Energy bounds for the spin-1 Heisenberg chain with bronze-mean bonds

An infinite chain has spins Sₙ of length 1 (ħ = 1). A bond of type A adds Sₙ·Sₙ₊₁ to H, and one of type B adds −2 Sₙ·Sₙ₊₁. The letters are those of the infinite word that A → AAAB, B → A generates. Bound the ground-state energy per site, e.

Bounds are rounded outwards (lower ones down, upper ones up). Gaps come from the printed bounds.

The word begins AAABAAABAAABAAAABAAABAAA. The letter counts transform by [[3, 1], [1, 0]], with leading eigenvalue (3 + √13)/2, so A and B have frequencies (1 + √13)/6 and (5 − √13)/6. Counting longer words in the substituted ones gives theirs likewise. Share each term equally among the windows of three spins that hold it. H is the sum of the windows' operators, so e is at least the mean of their lowest levels.

bonds | frequency | operator | lowest level
AA | (−2 + √13)/3 | 0.5 S₁·S₂ + 0.5 S₂·S₃ | −1.5
AB | (5 − √13)/6 | 0.5 S₁·S₂ − S₂·S₃ | −1.7924
BA | (5 − √13)/6 | −S₁·S₂ + 0.5 S₂·S₃ | −1.7924

So e ≥ −1.6360.

On four spins equal shares give −1.6268. Shares may depend on the word, if they still add up along the chain. These optimized and rounded ones do better:

bonds | frequency | operator | lowest level
AAA | (−3 + √13)/2 | 0.25 S₁·S₂ + 0.5 S₂·S₃ + 0.25 S₃·S₄ | −1.5
AAB | (5 − √13)/6 | 0.25 S₁·S₂ + 0.75 S₂·S₃ − S₃·S₄ | −2.4285
ABA | (5 − √13)/6 | 0 | 0
BAA | (5 − √13)/6 | −S₁·S₂ + 0.75 S₂·S₃ + 0.25 S₃·S₄ | −2.4285

So e ≥ −1.5830.

On five spins equal shares give −1.5837. These optimized and rounded ones do better:

bonds | frequency | operator | lowest level
AAAA | (−7 + 2√13)/3 | 0.25 S₁·S₂ + 0.25 S₂·S₃ + 0.25 S₃·S₄ + 0.25 S₄·S₅ | −1.4576
AAAB | (5 − √13)/6 | 0.25 S₁·S₂ + 0.5 S₂·S₃ + 0.75 S₃·S₄ − S₄·S₅ | −3.1233
AABA | (5 − √13)/6 | 0 | 0
ABAA | (5 − √13)/6 | 0 | 0
BAAA | (5 − √13)/6 | −S₁·S₂ + 0.75 S₂·S₃ + 0.5 S₃·S₄ + 0.25 S₄·S₅ | −3.1233

So e ≥ −1.5544.

From above, cut the chain into blocks in symmetrized ground states, so that cut bonds average to zero. For example, open blocks have ground energies −2.000 for A, −2.000 for B, −4.646 for AAA, −4.827 for AAB and −5.292 for ABA. Optimized cuts give e ≤ −0.999 for blocks of up to 2 spins, −1.251 for 4, −1.326 for 6, −1.375 for 8 and −1.409 for 10. With up to six, the main blocks are BAAAB (26% of the spins), AAABA (23%) and ABAAA (23%). After 6 substitutions A and B become blocks of 1549 and 469 spins that tile the chain with the frequencies of A and B. On them, matrix-product states of bond dimension 16 have energies of at most −2334.57 and −705.64, so the mean energy over the mean length gives e ≤ −1.506.

In the optimized lower bounds below, each window may pass to the next any operator on their common spins, which can beat the shares printed above. A gap is the distance to −1.506, as a fraction of |e| ≈ 1.506.

spins | words | equal shares | gap | optimized | gap | time
3 | 3 | −1.6360 | 8.6% | −1.6360 | 8.6% | 0.1 s
4 | 4 | −1.6268 | 8.0% | −1.577 | 4.7% | 0.2 s
5 | 5 | −1.5837 | 5.2% | −1.545 | 2.6% | 0.5 s
6 | 6 | −1.579 | 4.8% | −1.529 | 1.5% | 2 s

Hence −1.529 ≤ e ≤ −1.506. The lower bound comes from the optimized windows of six spins in this table, by a separate certificate that is not printed.